Rydberg blockade on a 39-site patch of the maple-leaf lattice, at detuning Δ = 4

39 atoms sit on a triangular grid of spacing 1 (dots are empty):
 .   .   .   .   1   2   .   .
   .   3   4   .   5   6   7
 .   .   8   9  10  11  12  13
  14  15  16  17  18   .  19
20  21  22   .  23  24  25   .
   .  26  27  28  29  30  31
 .  32  33  34  35   .   .   .
   .  36   .  37  38   .   .
 .   .   .   .  39   .   .   .
A radius of 1.9 blockades 144 pairs. No such pair may be doubly excited. In units of half the Rabi frequency, H = −Σ σˣᵢ − Δk on the allowed configurations, where k counts excited atoms and Δ = 4. Bound the lowest energy E₀.

Bounds, including those on Hψ/ψ, ⟨k⟩ and the cliques' levels, are rounded outwards (lower ones down, upper ones up). Widths come from the printed bounds.

Keeping the blockade only inside the cliques {1,2,5,6}, {3,4,8,9}, {7,12,13,19}, {10,11,17,18}, {14,15,20,21}, {16,22,27}, {23}, {24,25,30,31}, {26,32,33,36}, {28,29,34}, {35,37,38,39} enlarges the space, which can only lower the energy. Each clique is then a superatom whose drive grows as √size, with lowest level −(4 + √(16 + 4×4))/2 > −4.829, −(4 + √(16 + 4×3))/2 > −4.646 and −(4 + √(16 + 4×1))/2 > −4.237, so E₀ ≥ −8×4.829 − 2×4.646 − 4.237 = −52.161.

Off-diagonal elements are ≤ 0, so E₀ ≥ min Hψ/ψ for any ψ > 0 (Barta). The N(k) configurations with k excitations leave at most F(k) atoms free to be excited. Take ψ = 1.34ᵏ. Then Hψ/ψ (last column) is lowest for an excited set that leaves the most free:
k | N | such a set | F | −k/1.34 − 4k − 1.34F ≥
0 | 1 | {} | 39 | −52.26
1 | 39 | {39} | 35 | −51.65
2 | 597 | {2,13} | 30 | −49.7
3 | 4660 | {2,13,31} | 26 | −49.08
4 | 20,242 | {20,32,34,39} | 23 | −49.81
5 | 50,369 | {3,20,32,34,39} | 19 | −49.2
6 | 71,641 | {3,20,22,32,34,39} | 16 | −49.92
7 | 56,684 | {1,3,11,13,14,16,31} | 11 | −47.97
8 | 23,541 | {3,20,22,23,31,32,34,39} | 8 | −48.7
9 | 4618 | {1,3,11,13,14,16,29,31,39} | 4 | −48.08
10 | 360 | {1,3,11,13,20,22,23,32,34,39} | 2 | −50.15
11 | 4 | {1,3,11,13,20,22,23,25,32,34,39} | 0 | −52.21
So this ψ gives E₀ ≥ −52.26. From above, ψ = 29ᵏ weights the rows by N×841ᵏ, mostly k = 10 (9.7%) and k = 11 (90.2%). The unrounded weights give ⟨k⟩ ≥ 10.900, so E₀ ≤ −(4 + 2/29)⟨k⟩ ≤ −44.35.

Now let ψ be any function of k. Barta gives E₀ ≥ −49.44 if every ratio r(k) = ψ(k+1)/ψ(k) has F(k)r(k) ≤ 49.44 − 4k − k/r(k−1). Rounding each down:
  r(0) = 49.44/39 → 1.267
  r(1) = (49.44 − 4 − 1/1.267)/35 → 1.275
  r(2) = (49.44 − 8 − 2/1.275)/30 → 1.329
  r(3) = (49.44 − 12 − 3/1.329)/26 → 1.353
  r(4) = (49.44 − 16 − 4/1.353)/23 → 1.325
  r(5) = (49.44 − 20 − 5/1.325)/19 → 1.35
  r(6) = (49.44 − 24 − 6/1.35)/16 → 1.312
  r(7) = (49.44 − 28 − 7/1.312)/11 → 1.464
  r(8) = (49.44 − 32 − 8/1.464)/8 → 1.496
  r(9) = (49.44 − 36 − 9/1.496)/4 → 1.855
  r(10) = (49.44 − 40 − 10/1.855)/2 → 2.024
and finally 49.44 − 44 − 11/2.024 ≈ 0.0052 ≥ 0. This is a tridiagonal eigenproblem with squared off-diagonals (k+1)F(k) = 39, 70, 90, 104, 115, 114, 112, 88, 72, 40, 22. Rayleigh's upper bound replaces F(k) by its mean (k+1)N(k+1)/N(k), giving 39, 2²×597/39 ≈ 61.2, 3²×4660/597 ≈ 70.3, 4²×20242/4660 ≈ 69.5, 5²×50369/20242 ≈ 62.2, 6²×71641/50369 ≈ 51.2, 7²×56684/71641 ≈ 38.8, 8²×23541/56684 ≈ 26.6, 9²×4618/23541 ≈ 15.9, 10²×360/4618 ≈ 7.80, 11²×4/360 ≈ 1.34.

Barta's and Rayleigh's bounds, each optimized separately, with parameters counted after symmetry and widths relative to the 3.0325 that driving provably gains below −44:
  ψ(k), from the two tridiagonal eigenvalues (11 parameters): [−49.4364, −44.4098], 166%
  a factor per excited atom (39 parameters, 6 s): [−49.3578, −47.0322], 77%
  × a function of k (49 parameters, 12 s): [−47.8166, −47.0322], 26%
  × a factor per free atom (87 parameters, 34 s): [−47.0599, −47.0325], 0.90%
  eigenvector (all 232,756 configurations, 1 s): [−47.0326, −47.0325]

Eigenvectors also give E₀ ≥ −44.4589 at Δ = 3.75 and −49.6239 at 4.25. By concavity in Δ, the ground state's ⟨k⟩ lies between 4(47.0325 − 44.4589) = 10.2944 and 4(49.6239 − 47.0325) = 10.3656. So a measurement finds one of the 4 maximum independent sets with probability ≥ ⟨k⟩ − 10 ≥ 0.2944 (numerically 0.50).